An electron in a layer with a Coulomb-like wall potential, an electric field and a magnetic field: hypervirial bounds

In effective atomic units, H = −½ d²/dz² + 1/z + z + 0.03125(z − 0.75)² acts in the 1D continuum region 0 < z < 3, with ψ = 0 on both walls. The electric force is 1, towards the left wall. A magnetic field B = 0.25 lies in the plane of the walls, and the momentum along them centres its parabola at z = 0.75. Use moments of the density to locate E, the second level, and its force on the wall at z = R = 3, meaning −∂E/∂R at fixed potential.

Bounds, including intermediate ones, are rounded outwards (lower ones down, upper ones up). Gaps come from the printed numbers.

With z = 3x and e = 18E, u = ψ obeys −u″ + Qu = eu, where Q = 6/x + 81/256 + (1647/32)x + (81/16)x². Let ∫u² dx = 1 and w = u′(1)². For g(0) = 0, the commutator with g∂ + ∂g gives ⟨Dg⟩ = g(1)w, where Dg = ½g‴ + 2(e − Q)g′ − Q′g. So
  g = x: w = 2e − 6⟨1/x⟩ − 81/128 − (4941/32)⟨x⟩ − (81/4)⟨x²⟩
  g = x²: w = 4e⟨x⟩ − 18 − (81/64)⟨x⟩ − (8235/32)⟨x²⟩ − (243/8)⟨x³⟩
  g = x³: w = 6e⟨x²⟩ + 3 − 30⟨x⟩ − (243/128)⟨x²⟩ − (11529/32)⟨x³⟩ − (81/2)⟨x⁴⟩
  g = x⁴: w = 8e⟨x³⟩ + 12⟨x⟩ − 42⟨x²⟩ − (81/32)⟨x³⟩ − (14823/32)⟨x⁴⟩ − (405/8)⟨x⁵⟩
  g = x⁵: w = 10e⟨x⁴⟩ + 30⟨x²⟩ − 54⟨x³⟩ − (405/128)⟨x⁴⟩ − (18117/32)⟨x⁵⟩ − (243/4)⟨x⁶⟩
  g = x⁶: w = 12e⟨x⁵⟩ + 60⟨x³⟩ − 66⟨x⁴⟩ − (243/64)⟨x⁵⟩ − (21411/32)⟨x⁶⟩ − (567/8)⟨x⁷⟩
  g = x⁷: w = 14e⟨x⁶⟩ + 105⟨x⁴⟩ − 78⟨x⁵⟩ − (567/128)⟨x⁶⟩ − (24705/32)⟨x⁷⟩ − 81⟨x⁸⟩
  g = x⁸: w = 16e⟨x⁷⟩ + 168⟨x⁵⟩ − 90⟨x⁶⟩ − (81/16)⟨x⁷⟩ − (27999/32)⟨x⁸⟩ − (729/8)⟨x⁹⟩
If Dg > 0 inside and g(1) ≤ 0, the two sides have opposite signs, so no level has that e. Dg is linear in e, so checking two energies excludes all between. The windows below are placed knowing the levels, from local-energy bounds.

g = −2x − 10x² − 247x³ + 1980x⁴ − 5158x⁵ + 6282x⁶ − 3704x⁷ + 859x⁸ has g(1) = 0 and
  x·Dg = e(−4x − 40x² − 1482x³ + 15840x⁴ − 51580x⁵ + 75384x⁶ − 51856x⁷ + 13744x⁸) + 12 − (35823/64)x + (1007727/32)x² − (30056595/128)x³ + (23671467/32)x⁴ − (108440409/64)x⁵ + (103339791/32)x⁶ − (31606407/8)x⁷ + (38560293/16)x⁸ − (14450373/32)x⁹ − (626211/8)x¹⁰.
At e = 57 that is 12 − (50415/64)x + (934767/32)x² − (40869267/128)x³ + (52563627/32)x⁴ − (296604249/64)x⁵ + (240840207/32)x⁶ − (55252743/8)x⁷ + (51094821/16)x⁸ − (14450373/32)x⁹ − (626211/8)x¹⁰, which stays above 1.9 on 0 < x < 1, coming closest near x = 0.52.
At e = 68 that is 12 − (53231/64)x + (920687/32)x² − (42955923/128)x³ + (58139307/32)x⁴ − (332916569/64)x⁵ + (267375375/32)x⁶ − (59816071/8)x⁷ + (53513765/16)x⁸ − (14450373/32)x⁹ − (626211/8)x¹⁰, which stays above 1 on 0 < x < 1, coming closest near x = 0.74.
This excludes 57 ≤ e ≤ 68.

g = −3x² − 14x³ + 31x⁴ + 400x⁵ − 1571x⁶ + 2280x⁷ − 1499x⁸ + 376x⁹ has g(1) = 0 and
  x·Dg = e(−12x² − 84x³ + 248x⁴ + 4000x⁵ − 18852x⁶ + 31920x⁷ − 23984x⁸ + 6768x⁹) + 12x + (50931/64)x² + (735783/64)x³ − (3545709/32)x⁴ + (10496883/32)x⁵ − (41711295/64)x⁶ + (39885075/32)x⁷ − (26874399/16)x⁸ + (35992215/32)x⁹ − (1848771/8)x¹⁰ − 38070x¹¹.
At e = 70 that is 12x − (2829/64)x² + (359463/64)x³ − (2990189/32)x⁴ + (19456883/32)x⁵ − (126168255/64)x⁶ + (111385875/32)x⁷ − (53736479/16)x⁸ + (51152535/32)x⁹ − (1848771/8)x¹⁰ − 38070x¹¹, which stays above 2.6x on 0 < x < 1, coming closest near x = 0.60.
At e = 73 that is 12x − (5133/64)x² + (343335/64)x³ − (2966381/32)x⁴ + (19840883/32)x⁵ − (129787839/64)x⁶ + (114450195/32)x⁷ − (54887711/16)x⁸ + (51802263/32)x⁹ − (1848771/8)x¹⁰ − 38070x¹¹, which stays above 0.73x on 0 < x < 1, coming closest near x = 0.19.
This excludes 70 ≤ e ≤ 73.

Local-energy bounds show that the second level is the only one between e = 73 and 111, with the next Δ ≈ 51.6 higher. For each degree of g, linear programs extend chains of excluded windows inwards from those two values until the steps become small, each aimed part of the way to the known level and checked exactly. On what is left, any g with g(1) = 1 puts w between the extremes of Dg.
degree | new windows | e ≥ | e ≤ | gap/Δ | w ≥ | w ≤ | seconds
4 | 0 | 73 | 111 | 0.74 | – | – | 0.04
6 | 0 | 73 | 111 | 0.74 | – | – | 0.06
8 | 0 | 73 | 111 | 0.74 | – | – | 0.08
10 | 3 | 78 | 111 | 0.64 | – | – | 0.2
12 | 13 | 81.2 | 86.9 | 0.11 | 52 | 69 | 0.5
14 | 11 | 82.9 | 85.8 | 0.056 | 58.4 | 66.3 | 0.6
16 | 15 | 84.6 | 85.7 | 0.021 | 63.1 | 66.2 | 0.7
The best of these give 4.700 ≤ E ≤ 4.762, and the force w/(2R³) = w/54 lies between 1.168 and 1.226.

The eigenfunction has e ≈ 85.61, ⟨1/x⟩ ≈ 2.828, ⟨x⟩ ≈ 0.5231 and ⟨x²⟩ ≈ 0.3385 (uncertified), so the first relation reads w ≈ 171.22 − 16.97 − 0.63 − 80.77 − 6.85 ≈ 66.0.